A bulk exciton with Rashba coupling in both bands

In effective atomic units, H = ½p² + ½(σ_xp_y − σ_yp_x) + 0.1(τ_xp_y − τ_yp_x) − 1/r describes the relative motion at zero total momentum, with Pauli matrices σ and τ for the two carriers and no exchange. Enclose E, the lowest level with J_z = L_z + (σ_z + τ_z)/2 = 2 and odd parity in z, in the 3D continuum.

Bounds are rounded outwards (lower ones down, upper ones up). Gaps and percentages come from the printed numbers.

Without the attraction, H₀ has the lowest band ½p² − √((0.6p_y)² + (0.6p_x)²). Its minimum is at |p| = 0.6, where the energy is E₀ = −0.6²/2 = −0.18.

Absorbing the coupling into a matrix gauge field costs at most (0.36 + 0.36)/2, so the diamagnetic inequality in z > 0 gives E ≥ −0.125 − 0.36 = −0.485. Giving 0.175p² to the attraction puts its lowest level in this sector, n = 3, at −(1/18)/0.35. Then the band of H₀ − 0.175p² starts at −0.6²/1.3 = −18/65. Together, E ≥ −0.4357. From above, the trial function r² e^(−λr) with nℓ, m, spin = 3d, 1, ↑↑ has ⟨H⟩ = 0.5λ² − (1/3)λ, and λ = 0.33 gives E ≤ −0.0555.

To prove E ≥ ε, show that H − ε has no negative eigenvalue. For a share t of the kinetic energy, write H − ε = [t(p² + λ²)/2 − 1/r] + W. The bracket is diagonal in the Sturmians, which are Coulomb functions with the common exponent λ and ⟨1/r⟩ = 1. Its entries are tλn − 1, with n = radial nodes + ℓ + 1, so only the first few are negative. If W ≥ 0, then W ≥ WP(PWP)⁻¹PW for any projector P (Aronszajn), and with P on a few Sturmians that leaves a finite matrix. For one function φ, with w = ⟨s, Wφ⟩ on each Sturmian s, the determinant changes sign, so that one negative eigenvalue is lifted, if ⟨φ, Wφ⟩ + Σw²/(tλn − 1) < 0. Sturmians left out of a table have w = 0.

Take t = 0.31, λ = 0.9 and ε = −0.387. Then the band of H₀ − 0.155p² starts at −0.6²/1.38 = −6/23. That is at least ε + tλ²/2 = −0.26145, so W ≥ 0. For the single Sturmian φ with nℓ, m, spin = 3d, 1, ↑↑,
  Wφ = [1.863/r − 0.018 + ½(σ_xp_y − σ_yp_x) + 0.1(τ_xp_y − τ_yp_x)]φ.
The table has each operator's element between s and φ at λ = 1. By scaling, w is their sum with the weights −0.018/0.9 = −0.02, 0.5 and 0.1, plus 1.863 for s = φ.
s (nℓ, m, spin) | overlap | σ_xp_y − σ_yp_x | τ_xp_y − τ_yp_x | w | tλn − 1 | w²/(tλn − 1)
3d, 1, ↑↑ | 3 | 0 | 0 | 1.803 | −0.163 | −19.94
4d, 1, ↑↑ | −√6/2 | 0 | 0 | 0.02449 | 0.116 | 0.0052
4f, 2, ↑↓ | 0 | 0 | −√6 | −0.2449 | 0.116 | 0.5170
4f, 2, ↓↑ | 0 | −√6 | 0 | −1.225 | 0.116 | 12.94
The last column and ⟨φ, Wφ⟩ = 1.803 add up to −4.7 < 0. That lifts the bracket's only negative entry, so E ≥ −0.387.

Now P takes all Sturmians with n ≤ N. The upper bound is Rayleigh–Ritz's in the same shells, with its own λ, and both are checked in interval arithmetic.
N | functions | λ | t | lower | upper | gap/binding | seconds, given λ
3 | 1 | 0.85 | 0.33 | −0.388 | −0.05 | 3.0 | 0.008
4 | 4 | 0.85 | 0.27 | −0.348 | −0.214 | 1.2 | 0.008
5 | 9 | 0.85 | 0.24 | −0.324 | −0.260 | 0.57 | 0.008
7 | 25 | 0.85 | 0.203 | −0.2994 | −0.2861 | 0.12 | 0.01
9 | 49 | 0.85 | 0.19 | −0.2930 | −0.29079 | 0.020 | 0.01
12 | 100 | 0.85 | 0.19 | −0.291719 | −0.291632 | 7.8e-4 | 0.02
16 | 196 | 0.85 | 0.19 | −0.29167569 | −0.29167481 | 7.9e-6 | 0.04
22 | 400 | 0.85 | 0.19 | −0.29167529520 | −0.29167529461 | 5.3e-9 | 0.2
λ and t are only roughly tuned in each row, so a row can do worse than an earlier bound. The binding energy obeys 0.11167529461 ≤ E₀ − E ≤ 0.11167529520, and relative gaps use its lower end. The earlier lower bounds fall short of the best upper one by 173% (diamagnetic inequality), 129% (shared kinetic energy) and 85% (one-function projection).

Perturbation theory from −1/18 adds −0.52 (ℓ = 3) at second order. Its total, −0.576, is below the best lower bound by 255% of the binding energy.

Keeping only the lowest angular momenta, at N = 12 and the same λ, with t searched afresh:
max ℓ | its weight in ψ at N = 22 (uncertified) | lower | upper
2 | 0.2024 | −0.388 | −0.05
3 | 0.3609 | −0.345 | −0.218
4 | 0.2445 | −0.324 | −0.267
5 | 0.1088 | −0.308 | −0.280
6 | 0.0529 | −0.2987 | −0.2877

The best Ritz function's moments (uncertified), with the first trial's in brackets, are ⟨1/r⟩ ≈ 0.176 (0.110), ⟨r⟩ ≈ 6.49 (10.6), ⟨σ_xp_y − σ_yp_x⟩ ≈ −0.681 (0), ⟨τ_xp_y − τ_yp_x⟩ ≈ −0.666 (0), ⟨σ_z⟩ ≈ 0.0465 (1.00) and ⟨σ·τ⟩ ≈ 0.984 (1.00).

Varying a factor on the coupling:
factor | E₀ | binding at least | at most
0.3 | −0.0162 | 0.07112 | 0.07113
0.7 | −0.0882 | 0.09613 | 0.09615
1 | −0.18 | 0.11167 | 0.11168
1.4 | −0.3528 | 0.12841 | 0.12842

The sector's lowest level of H + g(σ_xp_y − σ_yp_x) is concave in g, and its slope is the mean ⟨σ_xp_y − σ_yp_x⟩. So the chords between lower bounds at ±g and E ≤ −0.29167529461 enclose that mean.
g | lower at g | lower at −g | mean ≥ | ≤
0.1 | −0.36436050943 | −0.22806602057 | −0.727 | −0.636
0.01 | −0.29853320022 | −0.28490816012 | −0.6858 | −0.6767
0.002 | −0.29303961032 | −0.29031461089 | −0.6822 | −0.6803